Rydberg blockade on a 21-site patch of the triangular lattice, at detuning Δ = 0

21 atoms sit on a triangular grid of spacing 1 (dots are empty):
   .   1   2   .   .
 3   4   5   6   7   8
   9  10  11  12  13
14  15  16  17  18  19
   .  20  21   .   .
A radius of 1.3 blockades 44 pairs. No such pair may be doubly excited. In units of half the Rabi frequency, H = −Σ σˣᵢ − Δk on the allowed configurations, where k counts excited atoms and Δ = 0. Bound the lowest energy E₀.

Bounds, including those on Hψ/ψ, ⟨k⟩ and the cliques' levels, are rounded outwards (lower ones down, upper ones up). Widths come from the printed bounds.

Keeping the blockade only inside the cliques {1,2}, {3,4,9}, {5,10,11}, {6,7,12}, {8}, {13,18,19}, {14}, {15,20}, {16,17,21} enlarges the space, which can only lower the energy. Each clique is then a superatom whose drive grows as √size, with lowest level −√3 > −1.733, −√2 > −1.415 and −√1 = −1, so E₀ ≥ −5×1.733 − 2×1.415 − 2×1 = −13.495.

Off-diagonal elements are ≤ 0, so E₀ ≥ min Hψ/ψ for any ψ > 0 (Barta). The N(k) configurations with k excitations leave at most F(k) atoms free to be excited. Take ψ = 0.65ᵏ. Then Hψ/ψ (last column) is lowest for an excited set that leaves the most free:
k | N | such a set | its free atoms | F | −k/0.65 − 0.65F ≥
0 | 1 | {} | {1…21} | 21 | −13.65
1 | 21 | {3} | {1,2,5,6,7,8,10…21} | 18 | −13.24
2 | 166 | {3,14} | {1,2,5,6,7,8,10,11,12,13,16…21} | 16 | −13.48
3 | 633 | {1,3,14} | {6,7,8,10,11,12,13,16…21} | 13 | −13.07
4 | 1248 | {3,8,14,19} | {1,2,5,6,10,11,12,16,17,20,21} | 11 | −13.31
5 | 1284 | {1,3,8,14,19} | {6,10,11,12,16,17,20,21} | 8 | −12.9
6 | 680 | {1,3,6,8,10,14} | {17…21} | 5 | −12.49
7 | 177 | {1,3,6,8,10,14,19} | {17,20,21} | 3 | −12.72
8 | 20 | {1,3,6,8,10,14,17,19} | {20} | 1 | −12.96
9 | 1 | {1,3,6,8,10,14,17,19,20} | {} | 0 | −13.85
So this ψ gives E₀ ≥ −13.85. From above, ψ = 0.55ᵏ weights the rows by N×0.3025ᵏ, mostly k = 0 (1.8%), k = 1 (11.7%), k = 2 (28.0%), k = 3 (32.3%), k = 4 (19.2%) and k = 5 (6.0%). The unrounded weights give ⟨k⟩ ≥ 2.775, so E₀ ≤ −(2/0.55)⟨k⟩ ≤ −10.09.

Now let ψ be any function of k. Barta gives E₀ ≥ −13.05 if every ratio r(k) = ψ(k+1)/ψ(k) has F(k)r(k) ≤ 13.05 − k/r(k−1). Rounding each down:
  r(0) = 13.05/21 → 0.6214
  r(1) = (13.05 − 1/0.6214)/18 → 0.6355
  r(2) = (13.05 − 2/0.6355)/16 → 0.6189
  r(3) = (13.05 − 3/0.6189)/13 → 0.6309
  r(4) = (13.05 − 4/0.6309)/11 → 0.6099
  r(5) = (13.05 − 5/0.6099)/8 → 0.6064
  r(6) = (13.05 − 6/0.6064)/5 → 0.6311
  r(7) = (13.05 − 7/0.6311)/3 → 0.6527
  r(8) = (13.05 − 8/0.6527)/1 → 0.7932
and finally 13.05 − 9/0.7932 ≈ 1.7 ≥ 0. This is a tridiagonal eigenproblem with squared off-diagonals (k+1)F(k) = 21, 36, 48, 52, 55, 48, 35, 24, 9. Rayleigh's upper bound replaces F(k) by its mean (k+1)N(k+1)/N(k), giving 21, 2²×166/21 ≈ 31.6, 3²×633/166 ≈ 34.3, 4²×1248/633 ≈ 31.5, 5²×1284/1248 ≈ 25.7, 6²×680/1284 ≈ 19.1, 7²×177/680 ≈ 12.8, 8²×20/177 ≈ 7.23, 9²×1/20 ≈ 4.05.

Or each excited atom brings its own factor:
atoms | neighbours | factor | true occupation ≈
3, 14 | 3: {4,9} | 0.74 | 0.37
8, 19 | 8: {7,13} | 0.74 | 0.32
1, 20 | 1: {2,4,5} | 0.7 | 0.24
2, 21 | 2: {1,5,6} | 0.58 | 0.16
7, 18 | 7: {6,8,12,13} | 0.56 | 0.10
4, 15 | 4: {1,3,5,9,10} | 0.56 | 0.05
6, 17 | 6: {2,5,7,11,12} | 0.7 | 0.13
9 | 9: {3,4,10,14,15} | 0.37 | 0.03
13 | 13: {7,8,12,18,19} | 0.37 | 0.04
5, 16 | 5: {1,2,4,6,10,11} | 0.41 | 0.04
10 | 10: {4,5,9,11,15,16} | 0.72 | 0.20
11 | 11: {5,6,10,12,16,17} | 0.56 | 0.08
12 | 12: {6,7,11,13,17,18} | 0.45 | 0.09
Of the 4231 configurations, none is worse than the first of these three:
  {1,3,6,10,13,14,17,20} excited, none free: −4/0.7 − 2/0.74 − 1/0.72 − 1/0.37 ≥ −12.509
  {1,3,6,8,10,14,17,19,20} excited, none free: −4/0.7 − 4/0.74 − 1/0.72 ≥ −12.509
  {5,8,9,12,16,19} excited, none free: −2/0.41 − 2/0.74 − 1/0.37 − 1/0.45 ≥ −12.506
So E₀ ≥ −12.509, against −13.85 with one factor.

Barta's and Rayleigh's bounds, each optimized separately, with parameters counted after symmetry and widths relative to the 10.5287 that driving provably gains:
  ψ(k), from the two tridiagonal eigenvalues (9 parameters): [−13.0488, −10.1224], 28%
  a factor per excited atom (13 parameters): [−12.4580, −10.4851], 19%
  × a function of k (21 parameters, 0.2 s): [−11.6359, −10.4933], 11%
  × a factor per free atom (32 parameters, 0.6 s): [−10.7948, −10.5253], 2.6%
  × pair factors at distance 2 in the blockade graph (65 parameters, 2 s): [−10.6504, −10.5272], 1.2%
  eigenvector (all 4231 configurations): [−10.5288, −10.5287]

Elsewhere ψ(k) gives [−4.57, −4.20] at Δ = −4, [−23.59, −20.00] at Δ = 2 and [−180.46, −180.20] at Δ = 20. For large Δ the ends approach −9Δ − 9/Δ and −9Δ − 4.05/Δ.